A four-state model of the double occupancy of C3 in isothiazole, bounded by hand

Isothiazole, C₃H₃NS, is the planar ring S–N–CH–CH–CH, numbered 1 to 5 in that order. The ring atoms lie on a circle in the yz plane, with z pointing from its centre to S1 and numbers increasing from +z towards +y, and outside bonds are radial. It has S1–N2 = 1.67, N2–C3 = 1.32, C3–C4 = 1.43, C4–C5 = 1.38, C5–S1 = 1.72 and C–H = 1.09 Å. Take the Coulomb Hamiltonian Ĥ of 6 π electrons (38 more are frozen) in 5 orbitals: π₁² π₂² π₃² of Hartree–Fock (RHF) in cc-pVDZ, and the 2 virtual π combinations closest to the STO-3G space. A is the double occupancy of C3, n↑n↓ in its atomic π orbital. Atomic orbitals are the valence STO-3G functions, projected on the active orbitals and Löwdin-orthogonalized.

Keep only the RHF determinant Φ and the normalized parts π₂² → π₄² of ĤΦ, π₃ → π₅ of AΦ and π₂ π₃ → π₄ π₅ of ĤΦ. In that order, rounding defines a finite model. With rows separated by semicolons, the energy above Φ's, in 0.01 Eh, is
H = [0, 9, 0, 7; 9, 62, 0, −3; 0, 0, 48, 3; 7, −3, 3, 82],
and A = 0.2217 + 0.01B, with
B = [0, 2, 15, 4; 2, 4, 0, −7; 15, 0, 15, −3; 4, −7, −3, 19].
Enclose ⟨B⟩ in the lowest eigenvector ψ of H, whose eigenvalue is E₀. Bounds are rounded outwards.

The bounds on s² and 2sΔ, and the second proof's energy U, are rounded up before they are used. Widths and the percentage come from the printed numbers.

Without its first row and column, H has Gershgorin discs that start at 62 − 3 = 59, 48 − 3 = 45 and 82 − 3 − 3 = 76. By interlacing, its second eigenvalue is at least β = 45. The discs of B give −21 ≤ B ≤ 33. A trial vector with mean energy U and variance σ² is within an angle of ψ whose sine s obeys s² ≤ σ²/(σ² + (β − U)²). If B has mean b and variance Δ² in it, splitting ψ along and across it gives b − 2sΔ − s²(b + 21) ≤ ⟨B⟩ ≤ b + 2sΔ + s²(33 − b).

Φ itself has U = b = 0, σ² = 9² + 7² = 130 and Δ² = 2² + 15² + 4² = 245. So s² ≤ 130/(130 + 45²) ≈ 0.0604, 2sΔ ≤ 7.70, and ⟨B⟩ lies in [−9, 10].

First-order perturbation theory gives (1, −9/62, 0/48, −7/82), and 20 times that rounds to v = (20, −3, 0, −2). Then v·v = 413, Hv = (−41, 0, −6, −15) and Bv = (−14, 42, 306, 63), so U = −790/413 ≈ −1.91283, σ² = 1942/413 − U² ≈ 1.0432, b = −532/413 ≈ −1.288 and Δ² = 99565/413 − b² ≈ 239.4. So s² ≤ 1.0432/(1.0432 + 46.913²) ≈ 0.000474, 2sΔ ≤ 0.674, and ⟨B⟩ lies in [−2.0, −0.5].

Correcting each entry but the first by its residual over H_ii − U gives (20, −3 + 5.7/63.9, 6/49.9, −2 + 18.8/83.9), and 5 times that rounds to v = (100, −15, 1, −9). Then v·v = 10307, Hv = (−198, −3, 21, 10) and Bv = (−51, 203, 1542, 331), so U = −19824/10307 ≈ −1.923353, σ² = 39754/10307 − U² ≈ 0.15770, b = −9582/10307 ≈ −0.930 and Δ² = 2531135/10307 − b² ≈ 244.7. So s² ≤ 0.15770/(0.15770 + 46.923²) ≈ 7.17×10⁻⁵, 2sΔ ≤ 0.265, and ⟨B⟩ lies in [−1.20, −0.66].

A second proof needs no gap. If H + λB − L is positive, its mean in ψ gives λ⟨B⟩ ≥ L − E₀ ≥ L − U, with U = −1.9233 from the last v. Each L is just under the lowest eigenvalue of H + λB, found numerically, at the best of 12 round λ of each sign. For λ = 0.02 and L = −1.9488 that matrix is [1.9488, 9.04, 0.3, 7.08; 9.04, 64.0288, 0, −3.14; 0.3, 0, 50.2488, 2.94; 7.08, −3.14, 2.94, 84.3288]. Eliminating from the last row up, exactly but shown rounded, leaves [1.35438, 9.30363, 0.05317; 9.30363, 63.91188, 0.10947; 0.05317, 0.10947, 50.1463], then [1.35433, 9.30351; 9.30351, 63.91164], and finally 1.35433 − 9.30351²/63.91164 ≈ 3×10⁻⁵. All pivots are positive, so ⟨B⟩ ≥ (−1.9488 + 1.9233)/0.02 = −1.275.

For λ = −0.02 and L = −1.9072 that matrix is [1.9072, 8.96, −0.3, 6.92; 8.96, 63.8272, 0, −2.86; −0.3, 0, 49.6072, 3.06; 6.92, −2.86, 3.06, 83.5272]. Eliminating from the last row up, exactly but shown rounded, leaves [1.3339, 9.19694, −0.55351; 9.19694, 63.72927, 0.10478; −0.55351, 0.10478, 49.4951], then [1.32771, 9.19811; 9.19811, 63.72905], and finally 1.32771 − 9.19811²/63.72905 ≈ 0.0001. All pivots are positive, so ⟨B⟩ ≤ (−1.9072 + 1.9233)/(−0.02) = −0.805.

The second proof's interval is 1.1 times narrower than the first proof's best. Together they put ⟨B⟩ in [−1.2, −0.805], and this model's ⟨A⟩ in [0.2097, 0.21365]. Diagonalization (uncertified) gives E₀ = −1.9260, a second eigenvalue of 47.7 against β = 45, and ⟨B⟩ = −1.043, of whose size the width is 38%. With all ¹A′ states of these orbitals, ⟨A⟩ would be 0.161; the bounds cover neither the truncation nor the rounding.